Enclosing the natural occupation numbers of VO₂

VO₂ lies in the yz plane, with z pointing from V along the bisector of its two equal bonds. It has V–O = 1.59 Å and ∠OVO = 112°. Ĥ is the Coulomb Hamiltonian of 9 electrons (30 more are frozen) in 9 orbitals: 1a₂² 9a₁² 3b₁² 6b₂² 10a₁¹ of Hartree–Fock (ROHF) in def2-TZVP, and the lowest 4 of the 5 virtual combinations closest to the MINAO space. Its rounded integrals define a finite-basis problem, not the continuum one. Energies are in mEh, with totals counted from E(ROHF) = −1092.572 Eh. The spin-averaged Fock levels are 1a₂ −482 (72% on O), 9a₁ −469 (90% on O), 3b₁ −454 (88% on O), 6b₂ −425 (99% on O), 10a₁ −177 (92% on V), 11a₁ 45 (92% on V), 4b₁ 138 (88% on V), 2a₂ 160 (72% on V) and 7b₂ 238 (63% on V). Percentages are uncertified weights of orbitals on sets of like atoms and, below, of vectors in excitations i → a of the ROHF determinant (only the largest are listed).

ψ is the lowest of 2220 ²A₁ states (in C₂v), and n₁ ≥ … ≥ n₉ are the eigenvalues of its spin-summed one-electron density matrix. Given sharp floors L under its energy and β under the next level, bound them from the energies E and occupations of trial states φ: configuration interaction truncated by excitation rank. Bounds are rounded outwards. Widths are taken from the printed bounds; other table entries, intermediate steps and diagnostics use unrounded values.

As an exception, sums of occupations come from their rounded bounds. The margin (±) from Weyl's inequality is rounded up.

The second ²A₁ level (68% 10a₁ → 11a₁), rounded down, is β = 27. A verified Cholesky factorization of Ĥ − β plus a rank-one term proves that only ψ lies below it (this step needs the whole matrix, and is not timed below). A converged Temple bound gives L ≈ −77.45644. By Eckart, the angle between φ and ψ has sin²θ ≤ (E − L)/(β − L). Half of any orbital's occupation is a probability, sin²α, and no measurement separates two states by more than their angle, so α moves by at most θ. By min–max this holds for each n_k.

CISDT lies 1.4940 above L, so θ ≤ arcsin √(1.4940/104.456) ≈ 0.1199. Its n₆ = 0.0855 has α = 0.2083, so ψ's lies between 2 sin²(0.2083 − θ) and 2 sin²(0.2083 + θ), in [0.015, 0.208]. Its n₄ = 1.9276 has α = 1.3793, so ψ's lies between 2 sin²(1.3793 − θ) and 2 sin²(1.3793 + θ), in [1.812, 1.990]. Weyl's inequality with the trace distance gives only n₆ = 0.0855 ± 0.240, which does not even prove it positive. The last column divides by the uncertified true n₆ = 0.0886.
φ | dimension | ms to find φ | E − L | θ ≤ | true θ (uncertified) | n₄ of φ | of ψ | n₆ of φ | of ψ | width/n₆
ROHF | 1 | <0.1 | 77.5 | 1.04 | 0.35 | 2 | [0.516, 2] | 0 | [0, 1.484] | 17
CIS | 11 | 0.4 | 76.3 | 1.03 | 0.33 | 1.9969 | [0.470, 2] | 0.0031 | [0, 1.530] | 17
CISD | 119 | 1 | 9.11 | 0.300 | 0.10 | 1.9429 | [1.590, 2] | 0.0669 | [0, 0.433] | 4.9
CISDT | 539 | 26 | 1.49 | 0.120 | 0.033 | 1.9276 | [1.812, 1.990] | 0.0855 | [0.015, 0.208] | 2.2
CISDTQ | 1299 | 320 | 0.208 | 0.0447 | 0.011 | 1.9253 | [1.887, 1.956] | 0.0880 | [0.055, 0.129] | 0.84
CISDTQ5 | 1929 | 1300 | 0.0165 | 0.0126 | 0.0022 | 1.9248 | [1.914, 1.935] | 0.0885 | [0.078, 0.100] | 0.25
CISDTQ56 | 2177 | 1400 | 0.000917 | 0.00297 | 0.00051 | 1.9247 | [1.9224, 1.9270] | 0.0886 | [0.0861, 0.0911] | 0.056

With CISDTQ56's θ ≤ 0.00297:
occupation | φ's natural orbital | in φ | α | in ψ
n₁ | 100% 6b₂ | 1.9903 | 1.5010 | [1.9894, 1.9911]
n₂ | 100% 9a₁ | 1.9591 | 1.4274 | [1.9574, 1.9609]
n₃ | 100% 3b₁ | 1.9363 | 1.3914 | [1.9342, 1.9384]
n₄ | 100% 1a₂ | 1.9247 | 1.3755 | [1.9224, 1.9270]
n₅ | 99% 10a₁ | 1.0047 | 0.7877 | [0.998, 1.011]
n₆ | 100% 2a₂ | 0.0886 | 0.2120 | [0.0861, 0.0911]
n₇ | 100% 4b₁ | 0.0507 | 0.1600 | [0.0488, 0.0527]
n₈ | 100% 7b₂ | 0.0314 | 0.1256 | [0.0299, 0.0329]
n₉ | 99% 11a₁ | 0.0141 | 0.0842 | [0.0131, 0.0152]

The weak occupations, from n₆ on, add up to [0.177, 0.192], while 9 less the others gives [0.171, 0.199]. Between 0.02 and 1.98, a common rule for choosing active orbitals, lie n₂ to n₈, and provably no others. Lowering L by 0.1 would widen n₆ to [0.064, 0.116], by 1 to [0.026, 0.186] and by 10 to [0, 0.481].

Varying V–O, with new orbitals, CISDTQ56 gives:
V–O | E − L | β − L | θ ≤ | n₄ of φ | of ψ | n₆ of φ | of ψ
1.59 Å | 0.000917 | 104 | 0.00297 | 1.9247 (1a₂) | [1.9224, 1.9270] | 0.0886 (2a₂) | [0.0861, 0.0911]
1.70 Å | 0.00138 | 100 | 0.00371 | 1.8945 (1a₂) | [1.8911, 1.8978] | 0.1237 (2a₂) | [0.1201, 0.1273]
1.90 Å | 0.00296 | 90 | 0.00575 | 1.8721 (9a₁) | [1.866, 1.878] | 0.1472 (7b₂) | [0.141, 0.154]

So n₆ rises at each step from 1.59 Å to 1.90 Å.